A lower bound from overlapping impurity models for a 10-site piece of the triangular lattice in the attractive Hubbard model

The sites, with one orbital each, lie on a triangular grid:

 1   2   3
   4   5   6   7
             8   9  10

The 15 nearest-neighbour bonds are 1–2–3, 4–5–…–10, 1–4, 2–4, 2–5, 3–5, 3–6, 6–8 and 7–9. The Hamiltonian is H = −t Σ hᵢⱼ + U Σ nᵢ↑nᵢ↓, where hᵢⱼ = Σσ (c†ᵢσ cⱼσ + h.c.) hops along a bond. Here t = 1 and U = −2, so energies are in units of t.

We bound E₀, the lowest energy of this finite lattice model with five electrons, by writing H as small impurity models plus free electrons.

Bounds are rounded outwards (lower ones down, upper ones up, after a tiny safety margin that can shift even round values). Gaps and their percentages come from the printed numbers.

The one-electron levels are −3.330, −2.514, −1.168, −0.410, 0.458, 0.756, 1, 1.477, 1.607 and 2.124, so five free electrons leave an open shell, with one in the orbital at −1.168. The best determinant found gives −14.124 and a Lanczos vector of spin 1/2 over 5400 determinants gives E₀ ≤ −14.368. The difference, 0.244, serves as the correlation energy.

Let P be the spin-summed density matrix of free electrons at a temperature τ. For τ = 0.2, the best of seven tried for single sites, the chemical potential is −1.18 and the occupations, each rounded from its full value, are over 1.99 (×2), 0.96, 0.04 and under 0.01 (×6). In P, site i is tied to just one other orbital, its bath fᵢ ∝ Σ Pᵢⱼcⱼ over j ≠ i. Since −2n↑n↓ = −(n − 1)² − (n − 1), we take from H, for each site, the two-orbital piece −(nᵢ − 1)² − vΣσ(c†ᵢσfᵢσ + h.c.) + a(nᵢ − 1) + b(Σσ f†ᵢσfᵢσ − 1), with fᵢ normalized. What remains has no interaction, and the lowest energies of all the parts add up to a lower bound, although the fᵢ overlap. A piece's lowest energy is taken over all electron numbers. Below, fᵢ is row i of 100P, rounded and without its smallest entries, for the first of the equivalent sites; v, a and b are tuned; and the slack is the piece's mean in the symmetry-averaged trial state less its bound.

sites | fᵢ ∝ | v | a | b | energy ≥ | slack
1 | 44c₄ + 42c₂ + 20c₅ − 12c₆ − 8c₇ − 8c₈ + 8c₁₀ + 5c₃ + 3c₉ | 0.35 | 0.27 | 0.12 | −1.4046 | 0.120
2 | 52c₄ + 46c₅ + 42c₁ + 32c₃ + 10c₆ − 8c₇ − 8c₈ − 7c₉ | 0.87 | 0.43 | 0.01 | −2.3923 | 0.061
3 | 47c₅ + 40c₆ + 32c₂ + 18c₄ − 11c₁₀ − 10c₉ + 7c₇ + 7c₈ + 5c₁ | 0.37 | 0.3 | 0.14 | −1.4401 | 0.111
4 | 52c₂ + 44c₁ + 34c₅ + 18c₃ − 9c₇ − 9c₈ + 4c₁₀ | 0.47 | 0.4 | 0.21 | −1.6101 | 0.104
5 | 47c₃ + 46c₂ + 36c₆ + 34c₄ + 20c₁ − 9c₉ − 8c₁₀ + 4c₇ + 4c₈ | 0.61 | 0.34 | 0.05 | −1.8848 | 0.072
6 | 41c₇ + 41c₈ + 40c₃ + 36c₅ + 20c₉ − 12c₁ + 10c₂ | 0.5 | 0.4 | 0.24 | −1.6469 | 0.149
7, 8 | 55c₈ + 50c₉ + 41c₆ + 20c₁₀ − 9c₄ − 8c₁ − 8c₂ + 7c₃ + 4c₅ | 0.66 | 0.28 | −0.06 | −1.9916 | 0.034
9 | 50c₇ + 50c₈ + 31c₁₀ + 20c₆ − 10c₃ − 9c₅ − 7c₂ + 3c₁ | 0.43 | 0.35 | 0.19 | −1.5401 | 0.136
10 | 31c₉ + 20c₇ + 20c₈ − 11c₃ + 8c₁ − 8c₅ + 4c₄ | 0.14 | 0.09 | 0.02 | −1.1136 | 0.048

The 10 pieces add up to at least −17.0157. H's one-body matrix less theirs has eigenvalues e = −2.038, −1.095, −1.077, −1.073, −0.632, −0.154, −0.075, 0.484, 0.619 and 1.040, and the remainder is Σ e(n − 1) over those orbitals, plus (U/2)(5 − 10) = 5. With 5 electrons Σ e(n − 1) is at least −3.342, so E₀ ≥ 5 − 3.342 − 17.0157 = −15.3577. The 10 pieces' slacks add up to 0.869, which is 88% of the 0.9897 between this and the upper bound.

With P unrounded, τ sets how far the baths reach. A piece can also be a bond with its baths (orthogonalized to it and each other), any one-body terms and tuned shares of U. Each bound is found and verified in about 0.2 s for sites and 2.1 s for bonds, and gaps are shares of the correlation energy.

τ | neighbours' share of Σ Pᵢⱼ², i ≠ j | E₀ ≥ from 10 sites | gap | E₀ ≥ from 15 bonds | gap
0.1 | 89% | −15.335 | 396% | −14.888 | 213%
0.2 | 90% | −15.333 | 395% | −14.890 | 214%
0.3 | 91% | −15.340 | 398% | −14.891 | 214%
0.5 | 93% | −15.359 | 406% | −14.885 | 212%
0.7 | 95% | −15.380 | 415% | −14.877 | 209%
1 | 96% | −15.412 | 428% | −14.870 | 206%
2 | 99% | −15.419 | 431% | −14.898 | 217%

Without baths, the bounds and gaps are −17.857 (1430%) for sites, −16.312 (797%) for bonds, −15.655 (527%) for triples and −15.234 (355%) for connected sets of four. At best, −14.870 ≤ E₀ ≤ −14.368. At other U, the best of those temperatures give:

U | best determinant | E₀ ≤ | τ | E₀ ≥ from sites | gap | τ | E₀ ≥ from bonds | gap
−0.5 | −13.1691 | −13.1834 | 0.1 | −13.4297 | 1722% | 0.1 | −13.2683 | 594%
−1 | −13.484 | −13.543 | 0.1 | −14.028 | 822% | 0.1 | −13.746 | 344%
−4 | −15.442 | −16.462 | 2 | −18.217 | 172% | 2 | −17.546 | 106%
−8 | −20.825 | −22.198 | 2 | −25.198 | 218% | 2 | −24.599 | 175%